The spin of six strongly repelling electrons on a seven-site cluster with 14 bonds

The seven sites have one orbital each, and the 14 bonds are 1–2–…–7, 1–4, 1–6, 1–7, 2–5, 2–6, 2–7, 3–7 and 4–6. The Hamiltonian is H = −t Σ hᵢⱼ + U Σ nᵢ↑nᵢ↓, where hᵢⱼ = Σσ (c†ᵢσ cⱼσ + h.c.) hops along a bond. Here t = 1, so energies are in units of t.

This finite Hubbard model holds six electrons, and E(S) is its lowest energy with total spin S. Which spin does the ground state have at large U, and from which U on can that be proved?

Each U that suffices for the proof is rounded up, as are bounds marked ≤. Ratios come from the printed numbers.

The one-electron levels are −4.11834, −0.81008, −0.28404, 0, 1, 1.64254 and 2.56991. The fully polarized state fills the lowest six, for an energy of −2.5699 at any U. There is one hole, and the product of the matrix elements −t is negative around the loop through sites 1, 2 and 6, so Nagaoka's sign condition fails. Let T be the hopping, P project on states with no doubly occupied site, and Q = 1 − P. At U = ∞ only PTP is left.

S | multiplets in P | in Q | lowest of T | lowest of PTP
0 | 35 | 455 | −10.4249 | −3.0959
1 | 63 | 525 | −10.1409 | −3.1667
2 | 35 | 105 | −8.3308 | −3.0373
3 | 7 | 0 | −2.5699 | −2.5699

The triplet wins at U = ∞, and since that state feels no repulsion, its energy E* ≈ −3.1667 is an upper bound at every U. For another spin, let γ be the height of PTP above E*, and κ the depth of T below E*, so that Q(H − E*)Q ≥ U − κ. With B = QTP, the Schur complement shows that this spin lies above E* once U > κ + ‖B(PTP − E*)⁻¹B†‖, and more crudely once U > κ + ‖B‖²/γ. For S = 0 the crude value is about 7.2582 + 28.31/0.0708. Keeping all of QHQ gives the exact U at which the spin passes E*. Each value is rounded up and verified (0.2 s in all), and covers every larger U. S = 3 has no states in Q, and stays above E*.

S | κ | γ | ‖B‖² | U that suffices: crude | with the resolvent | with all of QHQ
0 | 7.2582 | 0.0708 | 28.31 | 408 | 338 | 330
2 | 5.1641 | 0.1294 | 17.68 | 142 | 131 | 125

So the ground state is a triplet for every U ≥ 330. The crude test asks for 1.24 times that, and the resolvent for 1.02 times. The triplet's own energy is lower at finite U, and an upper bound found at one U holds for all smaller U. Using it in place of E* extends the proof a step at a time.

from U | E(1) ≤ | first other spin to reach it | proved down to U
330 | −3.2321 | 0 | 171
171 | −3.2927 | 0 | 118
118 | −3.3492 | 0 | 91.4
91.4 | −3.4020 | 0 | 75.5
75.5 | −3.4512 | 0 | 64.9
64.9 | −3.4973 | 0 | 57.3
57.3 | −3.5406 | 0 | 51.6
51.6 | −3.5814 | 0 | 47.2

Together these prove S = 1 for all U ≥ 47.2, where we stop. Uncertified values of E(S) − E*, for the spins that depend on U, are:

U | S = 0 | S = 1 | S = 2
10 | −1.945 | −1.933 | −1.398
20 | −1.030 | −1.039 | −0.663
50 | −0.388 | −0.428 | −0.191
100 | −0.161 | −0.215 | −0.031
200 | −0.046 | −0.108 | 0.049
500 | 0.024 | −0.043 | 0.097
1000 | 0.047 | −0.022 | 0.113

Other electron numbers N < 7 go the same way.

N | E* | other S | κ | γ | ‖B‖² | U with the resolvent | with all of QHQ
2 | −6.8186 (S = 0) | 1 | −1.8902 | 1.8902 | 0.00 | 0 | 0
3 | −6.7891 (S = 1/2) | 3/2 | −1.5766 | 1.5766 | 0.00 | 0 | 0
4 | −6.2710 (S = 1) | 0 | 3.5858 | 0.1710 | 23.75 | 119 | 111
4 | the same | 2 | −1.0585 | 1.0585 | 0.00 | 0 | 0
5 | −5.2393 (S = 3/2) | 1/2 | 4.9016 | 0.1399 | 25.26 | 156 | 149
5 | the same | 5/2 | −1.0268 | 1.0268 | 0.00 | 0 | 0